²⁸Ne in the d5/2–s1/2–d3/2 shell model with pairing and quadrupole forces, spin 6

²⁸Ne is modelled as two protons and ten neutrons outside an inert ¹⁶O core, in the finite basis of the orbits 0d5/2, 1s1/2 and 0d3/2 at ε = 0, 0.9 and 5.1 MeV. They interact only through isovector pairing of time-reversed states, with G = 0.5 MeV (so that a J = 0 pair in one orbit gains (j + ½)G), and the force −0.4 MeV·(r₁r₂/b²)² P₂(cos θ₁₂) between distinct nucleons, for oscillator orbitals of length b. Bound E, the lowest of the 36 levels with spin I = 6.

Bounds are rounded outwards (lower ones down, upper ones up). Gaps come from the printed numbers, and each set of other percentages is rounded to sum to 100%, counting any unlisted rest.

Diagonal elements of the interaction V, in MeV:
d5/2–d5/2, J = 0…5: −2.62, −0.74, −0.11, 0.46, 0.56, −0.40
d5/2–s1/2, J = 2, 3: 0.16, −0.80 (T = 0) and −0.16, 0.80 (T = 1)
d5/2–d3/2, J = 1…4: −0.87, 0.30, 0.43, −0.40 (T = 0) and −0.70, −0.08, 0.80, −0.16 (T = 1)
s1/2–s1/2, J = 0, 1: −0.50, 0
s1/2–d3/2, J = 1, 2: −0.80, −0.16 (T = 0) and 0.80, 0.16 (T = 1)
d3/2–d3/2, J = 0…3: −1.98, −0.20, 0.59, −0.20
Between J = 0 pairs in d5/2, s1/2, d3/2, V ≈ [−2.62, −2.25, −1.57; −2.25, −0.50, −1.84; −1.57, −1.84, −1.98].

Average over all determinants of protons (d5/2)², neutrons (d5/2)⁶ (s1/2)² (d3/2)². Pair counts times means of the unrounded V, isospin 0 then 1, are 7·(−0.160) + 21·0.124 for d5/2–d5/2, 2·(−0.400) + 14·0.400 for d5/2–s1/2, 2·(−0.070) + 14·0.070 for d5/2–d3/2, 1·(−0.500) for s1/2–s1/2, 4·0.400 for s1/2–d3/2 and 1·0.160 for d3/2–d3/2. With Σε = 12, this centroid, taken without regard to spin, is 20.38.

H is the sum over 66 pairs of V + (ε₁ + ε₂)/11, whose lowest eigenvalues, with their (J, T), are at least −5.279 (0, 1), −2.342 (1, 0), −1.736 (3, 0) and −1.586 (2, 1). So E ≥ 66·(−5.279) ≥ −348.42. By Yang's bound one pair state holds at most 12·14/(2·24) = 7/2 pairs, so filling the multiplets gives E ≥ (21/2)·(−5.279) + (21/2)·(−2.342) + (49/2)·(−1.736) + (41/2)·(−1.586) ≥ −155.07.

Minimizing ⟨H⟩ over two-body density matrices that obey necessary conditions gives a lower bound. Coupled to good angular momentum, the matrix has 63 entries, with ⟨I²⟩ = 42 (which fixes the spin only on average) and ⟨T²⟩ ≥ 20. D, Q and G require ⟨O†O⟩ ≥ 0 for O = aa, a†a† and a†a, and T1 and T2 require ⟨O†O + OO†⟩ ≥ 0 for a†a†a† and a†a†a, in blocks labelled by the rank and isospin of O. Where a row's optimum clearly violates a block not yet imposed, one is named. The last row gives up isospin averaging, to fix exactly Z = 2 valence protons.
conditions | blocks, largest size | E ≥ | gap | violated eigenvalue | time
D | 10, 5 | −188.86 | 3762% | G(1, 0): −9.4 | 30 ms
DQ | 20, 5 | −180.26 | 3608% | G(1, 0): −5.0 | 60 ms
DG | 22, 8 | −1.65 | 401% | Q(3, 0): −0.12 | 80 ms
DQG | 32, 8 | −0.41 | 379% | T2(1/2, 1/2): −0.33 | 0.1 s
+T1 | 45, 22 | 11.33 | 168% | T2(1/2, 1/2): −0.14 | 0.2 s
+T2 | 60, 66 | 15.04 | 101% | – | 1 s
+sharp Z | 64, 130 | 19.75 | 17% | – | 19 s
From above, diagonalization (52 states, 30 ms) gives 20.69. So 19.75 ≤ E ≤ 20.69 MeV, with the lower bound from the +sharp Z row, whose own certificate isn't printed. Gaps to that upper bound are shares of 5.57 MeV, the depth of V's lowest eigenvalue.

In the trial state, the DQG certificate's squares make up its gap of 21.10 MeV (G 69%, Q 16%, D 15%). Of its 12 G blocks, these matter most. Listed, from unrounded values, are the lowest eigenvalue at the DQ optimum, the MeV lost if the block is dropped, its squares' value in the trial state, and the main transitions in its leading square (where that is well determined).
block | eigenvalue | loss | value | transitions
(1, 0) | −5.00 | 14 | 2.09 | 80% d3/2→d5/2, 8% d3/2→d3/2, 6% d5/2→d5/2
(3, 0) | −2.71 | 10 | 3.37 | 33% d5/2→d5/2, 26% d5/2→s1/2, 26% s1/2→d5/2
(2, 0) | −3.70 | 8.0 | 1.93 | 53% d3/2→d5/2, 19% d5/2→d5/2, 7% s1/2→d3/2
(0, 0) | 2.17 | 1.4 | 1.53 | –
(1, 1) | −1.64 | 0.55 | 3.83 | 29% d5/2→d5/2, 29% s1/2→s1/2, 19% d5/2→d3/2
(4, 0) | −1.95 | 0.41 | 1.04 | 50% d5/2→d3/2, 50% d3/2→d5/2
(5, 0) | −1.35 | 0.16 | 0.81 | 100% d5/2→d5/2

The orbits' occupations (uncertified), and the number of pairs in the fullest J = 0 isotriplet:
optimum | d5/2 | s1/2 | d3/2 | pairs
DQ | 6.00 | 2.00 | 4.00 | 34.90
DQG | 6.00 | 2.00 | 4.00 | 2.67
+T1 | 6.95 | 2.07 | 2.99 | 2.32
+T2 | 7.11 | 2.29 | 2.61 | 1.63
diagonalization | 7.83 | 1.94 | 2.23 | 1.28

The lowest level of each of these spins, with the same H, has these two lower bounds and upper bound:
I | DQG | +T2, proton number fixed exactly | E ≤
0 | −4.28 | 11.27 | 11.61
2 | −3.78 | 12.32 | 14.20
4 | −2.57 | 15.12 | 16.55
6 | −0.41 | 19.75 | 20.69
8 | 3.70 | 26.36 | 26.37
Above the I = 0 level, I = 2 lies at 0.71 to 2.93, I = 4 lies at 3.51 to 5.28 and I = 6 lies at 8.14 to 9.42 MeV, and I = 8 lies above it too. A mixture of the I = 0 and 8 trial states has the same ⟨I²⟩ as I = 6 and an energy of at most 20.22, so no further positivity condition could lift that spin's bound above that energy.